A Delsarte–Yudin test of an eigenspace embedding of the folded 9-cube as a ground state of 1/r² on S¹²⁵

N = 256 classical particles lie on the unit sphere in ℝ¹²⁶, and r is the chord between two. The energy E sums 1/r² over all 32640 pairs, and E₀ is its minimum. The candidate is the vertices of the folded 9-cube, which is distance-regular with intersection array {9, 8, 7, 6; 1, 2, 3, 4}, projected on the eigenspace 1 of its adjacency matrix and normalized.

Bounds are rounded outwards (lower ones down, upper ones up). Unlike other decimals, differences from a bound (also as percentages) use its printed value, and shares of the slack are rounded so that they add up.

A vertex has 9, 36, 84, 126 others at graph distances 1, 2, 3, 4. The eigenvalue equation for the inner products t_i at distance i reads 9t₁ = 1, 1 + 8t₂ = t₁, 2t₁ + 7t₃ = t₂, 3t₂ + 6t₄ = t₃, so they are 1/9, −1/9, −1/21, 1/21. Their squares sum to 128/63 over all vertices, which confirms the dimension 256/(128/63) = 126.

With t = x·y = 1 − r²/2, a pair has f(t) = 1/(2 − 2t). The zonal polynomials of S¹²⁵ are P₁ = t, P₂ = (126t² − 1)/125, P₃ = (128t³ − 3t)/125, P₄ = (16640t⁴ − 768t² + 3)/15875, … Decimals are calculated from unrounded values, and then rounded.
t | partners n | f | P₂ | P₃ | P₄
−1/9 | 36 | 9/20 | 1/225 | 23/18225 | −0.00024852
−1/21 | 84 | 21/44 | −1/175 | 239/231525 | 8.4665×10⁻⁵
1/21 | 126 | 21/40 | −1/175 | −239/231525 | 8.4665×10⁻⁵
1/9 | 9 | 9/16 | 1/225 | −23/18225 | −0.00024852
So E/N = ½ Σ n f = 112203/1760. The candidate's structure factors S_k = 1 + Σ n P_k are S₁ = 0, S₂ = 0, S₃ = 32768/33075, S₄ = 1.0066, so it's a 2-design. Any configuration's S_k are sums of squares, and for h = Σ c_k P_k,
2E/N = 256c₀ − h(1) + Σ n (f − h) + Σ_(k≥1) c_k S_k.
A bound needs h ≤ f and c₁, c₂, … ≥ 0.

Interpolating f at its own −1/9, −1/9, −1/21, −1/21, 1/21, 1/21, 1/9, 1/9 gives Newton coefficients 9/20, 81/200, 1701/4400, 35721/96800, 0.38747, 0.406843, 0.457698, 0.514911, and h = 0.504065 + 0.512194 P₁ + 0.520259 P₂ + 0.528247 P₃ + 0.531871 P₄ + 0.535985 P₅ + 0.458578 P₆ + 0.438347 P₇. It proves E₀/N ≥ 62.505, and misses the candidate by (c₃S₃ + c₄S₄ + c₅S₅ + c₆S₆ + c₇S₇)/2 ≈ 1.25.

In an ideal 3-design, the 255 partners would have Σt = −1, Σt² = 65/63, Σt³ = −1. Gauss quadrature puts them at the roots of 8127t² + 7875t − 2, that is at −0.9692, 0.0003, with weights 1.1, 253.9. Let h touch f nearby. The divided differences of f at −19/20, −19/20, 0, 0 are
order 0: 10/39, 10/39, 1/2, 1/2
order 1: 200/1521, 10/39, 1/2
order 2: 200/1521, 10/39
order 3: 200/1521
Newton's products expand as
t + 19/20 = 19/20 + P₁
(t + 19/20)² = 22943/25200 + (19/10) P₁ + (125/126) P₂
(t + 19/20)²t = 19/1260 + (2963/3200) P₁ + (475/252) P₂ + (125/128) P₃
So h = 96403/191646 + (4081/8112) P₁ + (36250/95823) P₂ + (3125/24336) P₃. The slack f − h = (200/1521)(t + 19/20)²t²/(1 − t) is nonnegative on [−1, 1). Hence E₀/N ≥ (256c₀ − h(1))/2 = (256 × 96403/191646 − 59/39)/2, and
63.630 ≤ E₀/N ≤ 63.752.

These bounds differ by 0.122, which is 24% of the 0.517 saved over random positions. Of the slack, 15.3% comes from t = −1/9, 8.1% from t = −1/21, 16.2% from t = 1/21, 7.7% from t = 1/9 and 52.7% from S₃.

Lower degrees give 63.50 (degree 1, contacts at −0.004) and 63.62 (degree 2, contacts at −1, 0.0001).